Exact dimer ground states of a spin-(½, ½, 1, 1) chain with two dimers per cell

Each cell n ∈ ℤ has spins aₙ, bₙ, cₙ and dₙ of lengths ½, ½, 1 and 1 (ħ = 1), in that order. With Tₙ = aₙ + bₙ and Uₙ = cₙ + dₙ,

H = D + λV, D = Σₙ [0.5 Tₙ² + Uₙ²], V = Σₙ [aₙ·Uₙ + 2 aₙ₊₁·Uₙ].

Singlets on these dimers have energy 0. Bracket the range −λ₋ ≤ λ ≤ λ₊ in which no state is lower.

Bounds are rounded outwards (lower ones down, upper ones up), but values after ≈ are rounded to the nearest. Percentages come from the printed bounds.

If C is a spin, or a sum of spins, outside a dimer of total spin T, and has length at most ℓ, then −r T²/2 ≤ C·T ≤ ℓ T²/2, with r = 1 for ℓ = ½ and ℓ + 1 otherwise, the triplet being the worst case. H ≥ 0 as long as each dimer's term in D pays for its terms in λV.

For λ > 0, the terms of V, grouped by dimer, obey (aₙ + aₙ₊₁)·Uₙ + aₙ₊₁·Uₙ ≥ −(2 + 1) Uₙ²/2, so λ₊ ≥ 2/3. H is also the sum of the translates of

0.5 T₁² + U₁² + λ[a₁·U₁ + 2 a₂·U₁],

which on a₁…a₂ first turns negative at |λ| = 0.8388 for total spin ½, 1.4562 for 3/2 and 3.1958 for 5/2 (and no sooner for any other), so λ₊ ≥ 0.838.

Any state with ⟨λV⟩ < 0 wins once |λ| > ⟨D⟩/|⟨V⟩|. Trial states that gained little or nothing are left out. As a product state that repeats every two cells, couple b₁ + c₁ (spin 3/2) with a₁ to total spin 1, pointing up, so that ⟨a₁·b₁⟩ = −5/12, ⟨a₁·c₁⟩ = −5/6, ⟨bᶻ₁⟩ = 5/12, ⟨cᶻ₁⟩ = 5/6 and ⟨aᶻ₁⟩ = −1/4; couple d₁ with a₂ to total spin ½, pointing down, so that ⟨d₁·a₂⟩ = −1, ⟨dᶻ₁⟩ = −2/3 and ⟨aᶻ₂⟩ = 1/6; couple c₂ with d₂ to a singlet, so that ⟨c₂·d₂⟩ = −2; point b₂ down. Per cell this has ⟨D⟩ = 35/18 and ⟨V⟩ = −43/36, so λ₊ ≤ 70/43 ≈ 1.6279. The best state of a finite run, with singlets elsewhere, gives λ₊ ≤ 1.3028 on c₁…b₂ (total spin 1) and 1.0595 on a₁…b₂ (1). Sharing each term among its copies in a cluster, equally or optimally, gives these lower bounds on λ₊:

best cluster tried of each length | equal shares | optimized | short of 1.0595 by | time
a₁…a₂ | 0.838 | 0.838 | 21% | 0.02 s
c₁…d₂ | 0.780 | 1.031 | 2.7% | 0.03 s
c₁…a₃ | 0.738 | 1.0369 | 2.1% | 0.05 s
c₁…b₃ | 0.805 | 1.0369 | 2.1% | 0.1 s
a₁…a₃ | 0.838 | 1.037 | 2.1% | 0.5 s
a₁…b₃ | 0.947 | 1.037 | 2.1% | 2 s

So 1.037 ≤ λ₊ ≤ 1.0595. The lower bound comes from the row a₁…a₃, and the upper from the finite run a₁…b₂, by separate certificates that are not printed.

For λ < 0, the terms of −V, grouped by dimer, obey −(aₙ + aₙ₊₁)·Uₙ − aₙ₊₁·Uₙ ≥ −(1 + 1/2) Uₙ²/2, so λ₋ ≥ 4/3. H is also the sum of the translates of

0.5 T₂² + (2/3) U₁² + (1/3) U₂² + λ[a₂·U₂ + 2 a₂·U₁],

which on c₁…d₂ first turns negative at |λ| = 1.6243 for total spin 1, 1.57199 for 2, 1.8661 for 3 and 2.1420 for 4 (and no sooner for any other), so λ₋ ≥ 1.571.

As a product state that repeats every cell, point a₁, c₁, d₁ up and b₁ down. Per cell this has ⟨D⟩ = 13/2 and ⟨V⟩ = 3, so λ₋ ≤ 13/6 ≈ 2.1667. Finite runs give λ₋ ≤ 1.7240 on a₁…b₂ (total spin 1) and 1.6639 on a₁…b₃ (2). Matrix-product states of bond dimension χ give λ₋ ≤ 2.3586/1.4709 ≤ 1.6036 (χ = 4) and 2.3300/1.4626 ≤ 1.5931 (χ = 8). Clusters give these lower bounds on λ₋:

best cluster tried of each length | equal shares | optimized | short of 1.5931 by | time
a₁…a₂ | 1.514 | 1.514 | 5.0% | 0.02 s
c₁…d₂ | 1.280 | 1.5719 | 1.3% | 0.03 s
c₁…a₃ | 1.252 | 1.573 | 1.3% | 0.05 s
c₁…b₃ | 1.300 | 1.577 | 1.0% | 0.2 s
b₁…b₃ | 1.300 | 1.577 | 1.0% | 0.7 s
a₁…b₃ | 1.568 | 1.580 | 0.82% | 3 s

So 1.58 ≤ λ₋ ≤ 1.5931. The lower bound comes from the row a₁…b₃, and the upper from the state with χ = 8, by separate certificates that are not printed.